Spin conditions in density-matrix bounds: ozone (O₃) with O–O at 1.5 Å, (6e, 6o)

The model geometry, chosen for the singlet, is C2v, with these bond lengths in Å: O1–O2, O2–O3 1.23. Angle: O1–O2–O3 119°. From there O1–O2 and O2–O3 are set to 1.5 Å, the pieces moving rigidly. H is the Coulomb Hamiltonian of 6 electrons in the 6 natural orbitals of a CASSCF/def2-SVP solution, averaged equally over ³B₂ and ¹A₁, with 9 inner orbitals (5 a₁, 1 b₁, 3 b₂) kept full. This finite model is defined by its integrals in double precision, and its lower bounds say nothing about the continuum.

Orbitals (C2v labels; main atomic weights):
1 (b₂): σ(O–O); O1/O3 2p 56%, O2 2p 43%
2 (a₁): σ(O–O); O2 2p 57%, O1/O3 2p 42%
3 (a₂): nonbonding π; O1/O3 2p 100%
4 (b₁): π*(O–O); O1/O3 2p 92%
5 (a₁): σ*(O–O); O1/O3 2p 52%, O2 2p 34%
6 (b₂): σ*(O–O); O2 2p 50%, O1/O3 2p 43%

The determinant Φ with occupations |221100⟩ and unpaired spins up lies at −224.0681 hartree. E is H's lowest triplet eigenvalue, in millihartree (mEh) from there, and −E will be called the correlation energy. How much does each way of imposing the spin tighten the lower bound, and can the bounds order the triplet and the singlet of this H?

Energy bounds are rounded outwards (lower ones down, upper ones up). The gaps and percentages that follow come from the printed numbers.

⟨H⟩ is linear in the one- and two-electron density matrices (the moments), so its minimum under conditions that every state obeys is a lower bound, here certified in interval arithmetic. The minimizing moments are called the optimum. With annihilators a, occupations n = a†a and their total N, ⟨B†B⟩ ≥ 0 for any linear combination B of monomials aa (D), a†a† (Q) or a†a (G). For aaa (T1) or a†aa (T2), the three-electron terms cancel in ⟨B†B + BB†⟩ ≥ 0. T2′ is ⟨B†B + CC†⟩ ≥ 0, where C is of type a†aa and B adds single annihilators to it.

Full CI (51 ³B₂ functions) gives a state Ψ with the leading weights |221100⟩ 0.889, |111111⟩ 0.043, |201120⟩ 0.025, |021102⟩ 0.015, |021120⟩ 0.0091, |211110⟩ 0.0050 and occupations 1.897, 1.887, 1.001, 0.999, 0.125, 0.091. Ψ proves E ≤ −123.421 and is numerically exact, so a lower bound's gap to that is its own slack. The lowest singlet (¹A₁, led by |222000⟩ 0.558, |220200⟩ 0.331) is at most −129.583, the lowest quintet (⁵B₂, led by |211110⟩ 0.752, |121101⟩ 0.186) is at most 124.3 and the lowest septet (⁷B₂, led by |111111⟩ 1.00) is at most 419.2.

With only ⟨X(N − 6)⟩ = 0, for X = 1 or a†a, every spin is admitted, so the singlet caps the bound at −129.583. ⟨X(S_z − 1)⟩ = 0 admits every S ≥ 1. ⟨S²⟩ = 2 on spin-averaged moments admits mixtures, such as 2/3 singlet and 1/3 quintet (2/3×0 + 1/3×6 = 2). Those trial states give 2/3×(−129.583) + 1/3×124.3 ≈ −45.0, which is above E, so this mixture does no harm. One can also fix ⟨S²⟩ together with any S_z of the triplet. In the top component, S_z = 1, which is Ψ's and has 4 ↑ and 2 ↓ electrons, ⟨S₋S₊⟩ = 2 − 1×2 = 0, so ⟨XS₊⟩ = 0 as well.

Lower bounds on E, with gaps over the correlation energy:
imposed | moments | DQG | DQG+T1 | DQG+T1+T2′ | seconds | ⟨S²⟩ at DQG
no spin | 117 | −145.5 (18%) | −135.33 (9.6%) | −130.89 (6.1%) | 0.07/0.1/0.4 | 0.09
S², averaged | 117 | −136.99 (11%) | −125.72 (1.9%) | −123.905 (0.39%) | 0.07/0.1/0.5 | 2.00
S_z = 1 alone | 274 | −127.33 (3.2%) | −124.345 (0.75%) | −123.586 (0.13%) | 0.2/0.3/1.6 | 2.00
S², S_z = 0 | 274 | −136.75 (11%) | −125.61 (1.8%) | −123.857 (0.35%) | 0.2/0.3/1.5 | 2.00
S², S_z = 1, S₊ | 274 | −127.32 (3.2%) | −124.341 (0.75%) | −123.580 (0.13%) | 0.2/0.3/1.3 | 2.00

The top component closes 71% of the averaged DQG gap.

Even in the top component, the DQG optimum violates T1, for example on orbitals 1, 2 [σ(O–O)] and 5 [σ*(O–O)]. Take B₁ = a₅↓a₁↓a₁↑ and B₂ = a₅↓a₂↓a₂↑ (braces are anticommutators).
rounded mean of | Ψ | DQG
{B₁†, B₁} = n₁↑n₁↓n₅↓ + (1−n₁↑)(1−n₁↓)(1−n₅↓) = 1 − n₁↑ − n₁↓ − n₅↓ + n₁↑n₁↓ + n₁↑n₅↓ + n₁↓n₅↓ | 0.041 | 0.050
{B₂†, B₂} = n₂↑n₂↓n₅↓ + (1−n₂↑)(1−n₂↓)(1−n₅↓) | 0.013 | 0.003
{B₁†, B₂} = [n₅↓ + (1−n₅↓)]a†₁↑a†₁↓a₂↓a₂↑ = a†₁↑a†₁↓a₂↓a₂↑ | 0.022 | 0.024
In the last column the cross term's size exceeds the Cauchy–Schwarz limit √(0.050×0.003) = 0.012. For B = B₁ − 2B₂, ⟨B†B + BB†⟩ = 0.050 + 4×0.003 − 4×0.024 = −0.034, against 0.005 in Ψ. Alone, this 2×2 block gives E ≥ −127.17, closing 3.8% of the gap.

There too, the DQG optimum violates T2, for example on orbitals 1, 2 [σ(O–O)] and 6 [σ*(O–O)]. Take B₁ = a†₁↓a₆↓a₂↑ and B₂ = a†₂↓a₆↓a₁↑.
rounded mean of | Ψ | DQG
{B₁†, B₁} = (1−n₁↓)n₂↑n₆↓ + n₁↓(1−n₂↑)(1−n₆↓) = n₁↓ − n₁↓n₂↑ − n₁↓n₆↓ + n₂↑n₆↓ | 0.042 | 0.054
{B₂†, B₂} = n₁↑(1−n₂↓)n₆↓ + (1−n₁↑)n₂↓(1−n₆↓) | 0.014 | 0.006
{B₁†, B₂} = −[n₆↓ + (1−n₆↓)]a†₂↑a†₂↓a₁↓a₁↑ = −a†₂↑a†₂↓a₁↓a₁↑ | −0.022 | −0.024
In the last column the cross term's size exceeds the Cauchy–Schwarz limit √(0.054×0.006) = 0.018. For B = B₁ + 2B₂, ⟨B†B + BB†⟩ = 0.054 + 4×0.006 − 4×0.024 = −0.018, against 0.010 in Ψ. Alone, this 2×2 block gives E ≥ −127.24, closing 2.1% of the gap.

With averaged moments, the DQG optimum violates T1, for example on orbitals 1 [σ(O–O)], 4 [π*(O–O)] and 6 [σ*(O–O)]. For B = a₆↑a₄↓a₁↑, {B†, B} = n₁↑n₄↓n₆↑ + (1−n₁↑)(1−n₄↓)(1−n₆↑) = 1 − n₁↑ − n₄↓ − n₆↑ + n₁↑n₄↓ + n₁↑n₆↑ + n₄↓n₆↑ has the mean 0.018 in the averaged Ψ, but −0.009 in that optimum.

The singlet is bounded with averaged moments and ⟨S²⟩ = 0. With the top component's bounds and the two trial energies, that encloses its height above the triplet.
conditions | singlet ≥ | at least | at most
DQG | −144.75 | −144.75 − (−123.421) = −21.329 | −129.583 − (−127.32) = −2.263
DQG+T1 | −134.93 | −134.93 − (−123.421) = −11.509 | −129.583 − (−124.341) = −5.242
DQG+T1+T2′ | −130.855 | −130.855 − (−123.421) = −7.434 | −129.583 − (−123.580) = −6.003
DQG proves that the singlet is the lower of the two in these orbitals, and the last rung pins the splitting to a width of 1.431, or 23% of the trial energies' difference.